Four estimates tested against bounds for the spin-1/2 XXZ model on a graph of six sites and nine bonds

The bonds ⟨ij⟩ are 1–2, 1–3, 2–3, 2–4, 3–4, 3–5, 3–6, 4–5, 4–6. H = Σ J [Δ SᵢᶻSⱼᶻ − SᵢˣSⱼˣ − SᵢʸSⱼʸ], in the sector whose total Sᶻ is N below its maximum. On which side of the lowest eigenvalue E₀ do the usual estimates from three moments of a state φ fall?
  (a) N = 3; J = 4; Δ = 1; φ is built from a configuration of lowest energy
  (b) N = 3; J = 4; Δ = −2; φ is spread over all configurations

Bounds are rounded outwards (lower ones down, upper ones up), while estimates and Ritz values are rounded to the nearest. Percentages come from the rounded numbers as printed.

(a) No off-diagonal element is positive, so by Perron–Frobenius some ground state is nonnegative and has every symmetry. Up to the site permutation (5 6), and flipping all spins, the amplitudes (with their weights) are ψ₁ on ↓↓↓↑↑↑ (2), ψ₂ on ↓↓↑↓↑↑ (2), ψ₃ on ↓↓↑↑↓↑ (4), ψ₄ on ↓↑↓↓↑↑ (2), ψ₅ on ↓↑↓↑↓↑ (4), ψ₆ on ↓↑↑↓↓↑ (4), ψ₇ on ↓↑↑↑↓↓ (2). The weight w counts the configurations that share an amplitude. H is symmetric for the squared norm Σ wψ², and ⟨H⟩ = Σ wψ(Hψ)/Σ wψ². On the amplitudes, H acts as
  (Hψ)₁ = ψ₁ − 2ψ₂ − 4ψ₃ − 2ψ₄
  (Hψ)₂ = −2ψ₁ − ψ₂ − 4ψ₃ − 2ψ₄ − 2ψ₇
  (Hψ)₃ = −2ψ₁ − 2ψ₂ − ψ₃ − 2ψ₅ − 4ψ₆
  (Hψ)₄ = −2ψ₁ − 2ψ₂ − 5ψ₄ − 4ψ₅ − 4ψ₆ − 2ψ₇
  (Hψ)₅ = −2ψ₃ − 2ψ₄ − ψ₅ − 4ψ₆ − 2ψ₇
  (Hψ)₆ = −4ψ₃ − 2ψ₄ − 4ψ₅ − 3ψ₆ − 2ψ₇
  (Hψ)₇ = −2ψ₂ − 2ψ₄ − 4ψ₅ − 4ψ₆ − 3ψ₇

φ = (0, 0, 0, 1, 0, 0, 0) has Hφ = (−2, −2, 0, −5, −2, −2, −2) and H²φ = (12, 20, 20, 53, 24, 28, 36). Its means of H, H² and H³ are −10/2, 106/2, −1218/2, so its energy is η = −5, with variance σ² = 28 and third central moment κ = −64. In the span of φ and Hφ, the Ritz values are η + y ± √(y² + σ²) with y = κ/(2σ²), here −43/7 ± √(64/49 + 28) ≈ −11.556, −0.729, and φ's squared overlap with the lower state is p = [1 + y/√(y² + σ²)]/2 ≈ 0.394.

For any positive ψ, the lowest level is a weighted average of the entry-by-entry ratios Hψ/ψ, as the overlap of ψ with that nonnegative ground state shows. So the least ratio is a lower bound (Barta), while ⟨H⟩ is an upper bound. ψ = (16, 23, 22, 47, 28, 35, 37) gives Hψ = (−212, −311, −296, −639, −380, −473, −503), with ratios of about −13.25, −13.52, −13.45, −13.60, −13.57, −13.51, −13.59. The least gives E₀ ≥ −639/47 ≥ −13.5958, and ⟨H⟩ = (−6784 − 14306 − 26048 − 60066 − 42560 − 66220 − 37222)/(512 + 1058 + 1936 + 4418 + 3136 + 4900 + 2738) ≤ −13.5418.

Hence −13.5958 ≤ E₀ ≤ −13.5418, a gap of 0.63% of the trial energy's depth below the best unsymmetrized configuration (at −5). Numerically (uncertified) E₀ ≈ −13.5423, so the lower bound has over 99% of the slack.

Set against that enclosure, the estimates from φ (with the Ritz values and p unrounded) are
  Weinstein, η − σ: −10.292, above E₀
  Temple, η − σ²/(β − η) with the upper Ritz value for β: −11.556, above E₀
  Davidson, which multiplies the lower Ritz value's gain on η by 2 − p: −15.527, below E₀
  connected moments, η − σ⁴/κ: 7.250, above E₀
Temple's formula has returned the lower Ritz value, an upper bound: it needs a β that is at most the second level. Weinstein's interval η ± σ always holds some level, but here not the lowest.

(b) Now
  (Hψ)₁ = −2ψ₁ − 2ψ₂ − 4ψ₃ − 2ψ₄
  (Hψ)₂ = −2ψ₁ + 2ψ₂ − 4ψ₃ − 2ψ₄ − 2ψ₇
  (Hψ)₃ = −2ψ₁ − 2ψ₂ + 2ψ₃ − 2ψ₅ − 4ψ₆
  (Hψ)₄ = −2ψ₁ − 2ψ₂ + 10ψ₄ − 4ψ₅ − 4ψ₆ − 2ψ₇
  (Hψ)₅ = −2ψ₃ − 2ψ₄ + 2ψ₅ − 4ψ₆ − 2ψ₇
  (Hψ)₆ = −4ψ₃ − 2ψ₄ − 4ψ₅ + 6ψ₆ − 2ψ₇
  (Hψ)₇ = −2ψ₂ − 2ψ₄ − 4ψ₅ − 4ψ₆ + 6ψ₇

φ = (1, 1, 1, 1, 1, 1, 1) has Hφ = (−10, −8, −8, −4, −8, −6, −6) and H²φ = (76, 56, 60, 64, 44, 48, 44). Its means of H, H² and H³ are −144/20, 1088/20, −7936/20, so η = −36/5, with σ² = 64/25 and κ = 3968/125. The Ritz values are −1 ± √(961/25 + 64/25) ≈ −7.403, 5.403, and p ≈ 0.984.

ψ = (52, 39, 38, 28, 32, 29, 28) gives Hψ = (−390, −290, −286, −202, −240, −218, −210), with ratios of about −7.5, −7.44, −7.53, −7.21, −7.5, −7.52, −7.5. The least gives E₀ ≥ −143/19 ≥ −7.5264, and ⟨H⟩ = (−40560 − 22620 − 43472 − 11312 − 30720 − 25288 − 11760)/(5408 + 3042 + 5776 + 1568 + 4096 + 3364 + 1568) ≤ −7.4825.

Hence −7.5264 ≤ E₀ ≤ −7.4825, a gap of 0.80% of the trial energy's depth below the best unsymmetrized configuration (at −2). Numerically E₀ ≈ −7.4829, so the lower bound has over 99% of the slack.

Set against that enclosure, the estimates from φ (with the Ritz values and p unrounded) are
  Weinstein: −8.800, below E₀
  Temple: −7.403, above E₀
  Davidson: −7.406, above E₀
  connected moments: −7.406, above E₀